Electrons at fillings 1/4, 2/5 and 3/5 of a Landau level that is 90% n = 1 and 10% n = 0, between two metal gates

Spin-polarized electrons on the infinite plane are confined to a Landau level that is 90% n = 1 and 10% n = 0, with ν particles per flux quantum. Lengths are in magnetic lengths ℓ, and energies in e²/ℓ. Metal planes lie at distance 5 on both sides. The pair potential is v(r) = Σⱼ (−1)ʲ/√(r² + 100j²), summed over all integers j, with transform v̂(k) = 2π tanh(5k)/k. The level's form factor is F = 1 − (9/20)x, with x = k². We bound ε, the least interaction energy per particle less the uniform mean field, in this projected model.

Bounds are rounded outwards: lower ones and their terms down, and upper ones (the trial states' energies) up. Gaps and percentages come from the printed numbers.

The guiding centres Rⱼ have a structure factor s = ⟨|Σⱼ exp(ik·Rⱼ)|²⟩/N ≥ 0, averaged over angles and without the mean density's peak. Write x = k² and [f] = ∫s f exp(−x/2) dx. A particle has on average aₘ = 2ν − 2(−1)ᵐ + [Lₘ] ≥ 0 partners of relative angular momentum m, with Laguerre's Lₘ(x). The statistics make aₘ = 0 for even m. Pairs of holes can't be negative in number either, so aₘ ≥ 8 − 4/ν for odd m. With U = (1 − (9/20)x)² v̂/(4π), ε = ε₀ + [U]/2, where ε₀ = −½∫U exp(−x/2) dx = −0.37641, rounded down. Since s ≥ 0, any W ≤ U has [W] ≤ [U]. A certificate is a W whose moment the constraints bound from below. Interval arithmetic proves each inequality for all x > 0.

Those are the pair constraints. For three-fermion operators O, ⟨O†O + OO†⟩ ≥ 0 gives matrix conditions on the same unknowns. T2 is for a pair with odd m and a hole with angular momentum j about it, up to some m + j. Its diagonal is aₘ/4 + [ψ] ≥ 1, where ψ = 2(i!/(i + l)!) xˡ Lᵢ⁽ˡ⁾(x)² exp(−x/2), i = min(m, j) and l = |m − j|. T1 is for three particles, up to some total angular momentum, and starts with 3a₁ + a₃ ≥ 16 − 16/(3ν).

ν = 1/4. Use T2 for m = 1 and j = 2, with ψ = x(2 − x)² exp(−x/2).
W = 0.123L₀ + 0.041425L₁ + 0.076L₂ + 0.0064L₃ + 0.0281ψ = 0.246825 − 0.212625x + 0.0952x²/2 − 0.0064x³/6 + 0.0281ψ ≤ U

x | 0.5 | 1 | 2 | 4 | 7.1 | 10.9 | 15
U | 0.4240 | 0.1512 | 0.0035 | 0.1600 | 0.9041 | 2.309 | 4.268
W | 0.1769 | 0.0978 | 0.0034 | 0.1505 | 0.9040 | 2.307 | 4.207

So [W] = 0.33045 − 0.49365ν + 0.0344a₁ + 0.0064a₃ + 0.0281(a₁/4 + [ψ] − 1), and ε ≥ −0.37641 + 0.10351 = −0.27290.

ν = 2/5. Use T2 for m = 1 and j = 2, with ψ = x(2 − x)² exp(−x/2). The optimum with pair constraints alone violates it, with a₁/4 + [ψ] = 0.706.
W = 0.102L₀ + 0.02575L₁ + 0.074L₂ + 0.007L₃ + 0.019ψ = 0.20875 − 0.19475x + 0.095x²/2 − 0.007x³/6 + 0.019ψ ≤ U

x | 0.5 | 1 | 2.5 | 4 | 7.7 | 10 | 15
U | 0.4240 | 0.1512 | 0.0049 | 0.1600 | 1.095 | 1.937 | 4.268
W | 0.1398 | 0.0719 | 0.0039 | 0.1562 | 1.094 | 1.927 | 4.064

So [W] ≥ 0.15716 + 0.019(a₁/4 + [ψ] − 1) + 0.007(3a₁ + a₃ − 8/3), and ε ≥ −0.37641 + 0.07858 = −0.29783.

ν = 3/5. Use T2 for m = 1 and j = 2, with ψ = x(2 − x)² exp(−x/2). The optimum with pair constraints alone violates it, with a₁/4 + [ψ] = 0.804.
W = 0.102L₀ + 0.02575L₁ + 0.074L₂ + 0.007L₃ + 0.019ψ = 0.20875 − 0.19475x + 0.095x²/2 − 0.007x³/6 + 0.019ψ ≤ U

x | 0.5 | 1 | 2.5 | 4 | 7.7 | 10 | 15
U | 0.4240 | 0.1512 | 0.0049 | 0.1600 | 1.095 | 1.937 | 4.268
W | 0.1398 | 0.0719 | 0.0039 | 0.1562 | 1.094 | 1.927 | 4.064

So [W] ≥ 0.10477 + 0.019(a₁/4 + [ψ] − 1) + 0.007(3a₁ + a₃ − 64/9), and ε ≥ −0.37641 + 0.05238 = −0.32403.

Upper bounds come from Hartree–Fock states. Uniform occupation gives νε₀, and each density wave adds its direct energy less its exchange. Laughlin's 1/p state has aₘ = 0 for m < p, so its energy is at most the largest that the constraints then allow.

State | ν = 1/4 | ν = 2/5 | ν = 3/5
uniform occupation | −0.0941 | −0.1505 | −0.2258
stripes | −0.2119 (period 5) | −0.2544 (period 4.7) | −0.2950 (period 4.7)
triangular Wigner crystal | −0.2410 | −0.2633 | −0.3010 (of holes)
triangular crystal of 2-particle bubbles | −0.1975 | −0.2598 | −0.2986 (of holes)
triangular crystal of 3-particle bubbles | −0.1375 | −0.2365 | −0.2831 (of holes)
Laughlin fluid | 0.0843 (1/3 with quasiholes) | – | –
domains of Laughlin's 1/3 and 2/3 | – | −0.0550 | −0.1621

Optimized lower bounds follow, first from the pair constraints up to a given m, and last with one group of them left out.

Constraints | ν = 1/4 | ν = 2/5 | ν = 3/5 | Time
s ≥ 0 alone | −0.3765 | −0.3765 | −0.3765 | –
m ≤ 1 | −0.3765 | −0.3765 | −0.3765 | 0.03 s
m ≤ 3 | −0.2745 | −0.3058 | −0.3293 | 0.04 s
m ≤ 5 | −0.2692 | −0.3041 | −0.3282 | 0.04 s
m ≤ 7 | −0.2692 | −0.3041 | −0.3282 | 0.08 s
m ≤ 11 | −0.2687 | −0.3025 | −0.3272 | 0.08 s
m ≤ 15 | −0.2683 | −0.3022 | −0.3269 | 0.1 s
m ≤ 19 | −0.2682 | −0.3021 | −0.3269 | 0.2 s
pairs and T1 to 15 | −0.2682 | −0.2955 | −0.3225 | 0.2 s
pairs and T2 to 4 | −0.2682 | −0.2995 | −0.3252 | 0.2 s
pairs and T2 to 10 | −0.2664 | −0.2900 | −0.3188 | 0.6 s
pairs and T1 to 15 and T2 to 16 | −0.2625 | −0.2877 | −0.3173 | 1.4 s
m ≤ 19 without the statistics' zeros | −0.2687 | −0.3052 | −0.3289 | –
m ≤ 19 without aₘ ≥ 0 | −0.2836 | −0.3022 | −0.3269 | –
m ≤ 19 without hole pairs | – | – | −0.3269 | –

With gaps relative to the best trial state's gain over uniform occupation:
At ν = 1/4, −0.2625 ≤ ε ≤ −0.2410 (15%); T1 and T2 close 21% of the gap that pairs leave.
At ν = 2/5, −0.2877 ≤ ε ≤ −0.2633 (22%); T1 and T2 close 37% of the gap that pairs leave.
At ν = 3/5, −0.3173 ≤ ε ≤ −0.3010 (22%); T1 and T2 close 37% of the gap that pairs leave.

The first amplitudes at the relaxations' optima are uncertified, and 0 means under 0.0005.

m | 1 | 3 | 5 | 7
pseudopotential Vₘ | 0.311 | 0.186 | 0.111 | 0.0779
ν = 1/4: aₘ with pair constraints | 0 | 0 | 0.60 | 5.27
with T1 and T2 | 0 | 0 | 2.32 | 1.02
in the best trial state | 0.06 | 0.54 | 1.42 | 1.78
ν = 2/5: aₘ with pair constraints | 0.64 | 0.01 | 5.19 | 1.59
with T1 and T2 | 0.45 | 1.58 | 2.62 | 1.59
in the best trial state | 0.59 | 2.01 | 2.12 | 1.28
ν = 3/5: aₘ with pair constraints | 1.76 | 1.34 | 4.79 | 2.39
with T1 and T2 | 1.63 | 2.38 | 3.08 | 2.39
in the best trial state | 1.72 | 2.67 | 2.74 | 2.19